Ground state of a quantum tree with seven Dirichlet ends

The wires are AB, BC, BD, CE, EF, FG, FH, HI, HK, IJ, IL, AO, AO, BO, CO, EO, LO, LO of length 1. On each, the Hamiltonian is −d²/dx². At an end marked O, ψ = 0. At the vertices A to L, ψ is continuous and its outgoing slopes add up to zero. Bound the lowest level λ₁.

Bounds are rounded outwards (lower ones down, upper ones up), and the tabulated energies are rounded up. Gaps come from the printed bounds.

The total length is 18, and cutting BD, FG, HK or IJ would isolate a part from O, so rearrangement onto an interval with one free end gives λ₁ ≥ π²/1296 ≥ 0.00761.

The torsion function w solves −w″ = 1. Its vertex values, named after the vertices, obey Σ(own − neighbour's)/ℓ = Σℓ/2, summed over a vertex's wires, of lengths ℓ:

6A − 2B = 3
−A + 4B − C − D = 2
−2B + 6C − 2E = 3
−2B + 2D = 1
−2C + 6E − 2F = 3
−2E + 6F − 2G − 2H = 3
−2F + 2G = 1
−2F + 6H − 2I − 2K = 3
−2H + 6I − 2J − 2L = 3
−2I + 2J = 1
−2H + 2K = 1
−2I + 6L = 3

So (A, B, C, D, E, F, G, H, I, J, K, L) = (67, 114, 130, 143, 189, 350, 379, 395, 324, 353, 424, 137)/58.

wire | ℓ | w, with x from the first end | maximum | ∫w | ∫w²
AB | 1 | 67/58 + 38x/29 − x²/2 | 57/29 at B | 1.644 | 2.76
BC | 1 | 57/29 + 45x/58 − x²/2 | 2.266 at x = 45/58 | 2.187 | 4.79
BD | 1 | 57/29 + x − x²/2 | 2.466 at D | 2.299 | 5.31
CE | 1 | 65/29 + 44x/29 − x²/2 | 3.259 at E | 17/6 | 8.12
EF | 1 | 189/58 + 95x/29 − x²/2 | 175/29 at F | 4.730 | 23.02
FG | 1 | 175/29 + x − x²/2 | 6.534 at G | 6.368 | 40.57
FH | 1 | 175/29 + 37x/29 − x²/2 | 6.810 at H | 6.506 | 42.38
HI | 1 | 395/58 − 21x/29 − x²/2 | 6.810 at H | 6.282 | 39.58
HK | 1 | 395/58 + x − x²/2 | 212/29 at K | 7.144 | 51.05
IJ | 1 | 162/29 + x − x²/2 | 6.086 at J | 5.920 | 35.06
IL | 1 | 162/29 − 79x/29 − x²/2 | 162/29 at I | 4.057 | 17.33
AO | 1 | 67/58 − 19x/29 − x²/2 | 1.155 at A | 0.661 | 0.55
AO | 1 | 67/58 − 19x/29 − x²/2 | 1.155 at A | 0.661 | 0.55
BO | 1 | 57/29 − 85x/58 − x²/2 | 57/29 at B | 1.066 | 1.46
CO | 1 | 65/29 − 101x/58 − x²/2 | 65/29 at C | 1.204 | 1.87
EO | 1 | 189/58 − 80x/29 − x²/2 | 3.259 at E | 1.713 | 3.82
LO | 1 | 137/58 − 54x/29 − x²/2 | 2.362 at L | 1.264 | 2.06
LO | 1 | 137/58 − 54x/29 − x²/2 | 2.362 at L | 1.264 | 2.06

For a positive function, the least value of −w″/w is a lower bound (Barta), so λ₁ ≥ 1/max w ≥ 0.1367. As a trial state, w gives λ₁ ≤ ∫w/∫w² ≈ 57.80/282.3, at most 0.2048.

Grounding one more vertex (ψ = 0 there) gives a lowest level of at most λ₂. The new torsion function peaks at 7.267 for A, 121/17 for B, 27/4 for C, 7.237 for D, 11/2 for E, 7/2 for F, 4.859 for G, 2.326 for H, 4.037 for I, 5.134 for J, 3.999 for K and 5.971 for L. With H grounded it has A = 96/89, B = 309/178, C = 145/89, D = 199/89, E = 147/89, F = 325/178, G = 207/89, I = 3/2, J = 2, K = 1/2, L = 1 and peaks at G, so Barta gives λ₂ ≥ 0.429.

With more digits, the energy of w is 57.802/282.34 ≈ 0.20472, and its variance is 18/282.34 − 0.20472² ≈ 0.02184. Temple's bound is 0.20472 − 0.02184/(0.429 − 0.20472), so λ₁ ≥ 0.1073, no better than Barta's 0.1367. Each further step solves −v″ = w and replaces w by v. The table gives its energy and variance, and Temple's bound both with λ₂ ≥ 0.429 and with λ₂ ≥ 0.63, which an exact count of levels proves.

step | upper | variance | lower, with 0.429 | with 0.63 | smaller gap/upper | time so far
1 | 0.20473 | 0.02184 | 0.1073 | 0.1533 | 25% | <1 ms
2 | 0.1847 | 0.000698 | 0.1818 | 0.1831 | 0.87% | 2 ms
3 | 0.183475 | 4.543×10⁻⁵ | 0.18328 | 0.18337 | 0.057% | 4 ms
4 | 0.18339162 | 3.23×10⁻⁶ | 0.1833784 | 0.1833843 | 0.0040% | 7 ms